Saturation field of competing exchange on a bond-depleted body-centred cubic lattice, J = (1, −2, 1, 1)

Spins 1/2 sit on an infinite body-centred cubic lattice with 1/8 of its bonds removed. Its 3D cell has two sites (A, B), and B(0,0,−1) is B shifted by (0,0,−1) cells. Each cell's seven bonds form four symmetry classes:
class 1, J₁ = 1: A–B, A–B(0,0,−1), A–B(1,1,0), A–B(1,1,−1) (making sheets)
class 2, J₂ = −2: B–B(1,0,0) (making chains)
class 3, J₃ = 1: A–A(1,0,0) (making chains)
class 4, J₄ = 1: A–A(0,1,0) (making chains)
H = Σ J Sᵢ·Sⱼ − h Σ Sᶻᵢ counts each bond once, with ħ = 1. Bound h*, the least h at which the fully polarized state is a ground state.

Bounds are rounded outwards (lower ones down, upper ones up). Gaps come from the printed bounds.

Let p₁, p₂, p₃, p₄ average the singlet projector Π = 1/4 − S·S by class, and n average ν = 1/2 − Sᶻ. A cell's energy exceeds the polarized state's by −4p₁ + 2p₂ − p₃ − p₄ + 2hn. Since 0 ≤ Πᵢⱼ ≤ νᵢ + νⱼ, and the antiferromagnetic couplings sum to 8 at A and 4 at B, h* ≤ 8.

Give a magnon, or one flipped spin, the amplitudes u = 4, −1 on A, B, changing sign with each step along the first or second axis. A bond's Π is then (Δu)²/2, and by class Σ(Δu)² is 4 × 5² = 100, 4, 64 and 64. So h* ≥ (100 − 2 × 4 + 64 + 64)/(2 × 17) = 110/17 > 6.470.

This optimized state lies below the polarized one for h under its entry, by interval arithmetic.
state | h* ≥
one magnon, with Bloch phases (180°, 180°, 0°) per cell | 6.472
A search for compact bound states of two, three or four magnons found none that beats one magnon.

Spread the coefficients of −4p₁ + 2p₂ − p₃ − p₄ + 2hn over a cluster to make an operator W, perhaps with added terms whose weights cancel over equivalent places. If W ≥ 0, then summing its symmetry copies shows that no state lies below the polarized one, so h* ≤ h. Here is one of 12 clusters tried with tuned weights, the best trade-off of bound and simplicity in its size range:
I, a square with two of its 18 neighbours: A, B, B(1,0,0), A(0,−1,0), A(1,0,0), A(−1,−1,0)
The table has the best h at which a search by Newton's method certified each, to 0.001, with the number of free weights in brackets.
cluster | sites | equal weights | tuned weights | added pair terms | added three-site terms | gap relative to 6.472 | seconds
I | 6 | 7.547 | 6.473 (2) | 6.473 (4) | 6.473 (5) | 0.015% | 0.6

At h = 6.48, number the sites of I from 1 to 6 and share out these weights evenly:
Π, class 1, total −4: −1.6 over 1–2, 3–4; −2.4 over 2–6, 3–5
Π, class 2, total 2: 2 over 2–3
Π, class 3, total −1: −1 over 1–5, 4–6
Π, class 4, total −1: −1 over 1–4
ν, A sites, total 6.48: 3.98 over 1, 4; 2.5 over 5, 6
ν, B sites, total 6.48: 6.48 over 2, 3
With 1 to 6 flipped spins, W's lowest levels are 0.0019, 0.29, 1.3, 4.1, 8.5, 13. Interval Cholesky factorization proves W ≥ 0.0019 outside the polarized state, where it vanishes, so h* ≤ 6.48. The table's 6.473 comes from a separate certificate at that h, with the weights tuned to seven decimals.

The best upper bound is the table's entry for I with tuned weights, whose certificate isn't printed. So 6.472 ≤ h* ≤ 6.473. The two sides are only 0.001 apart.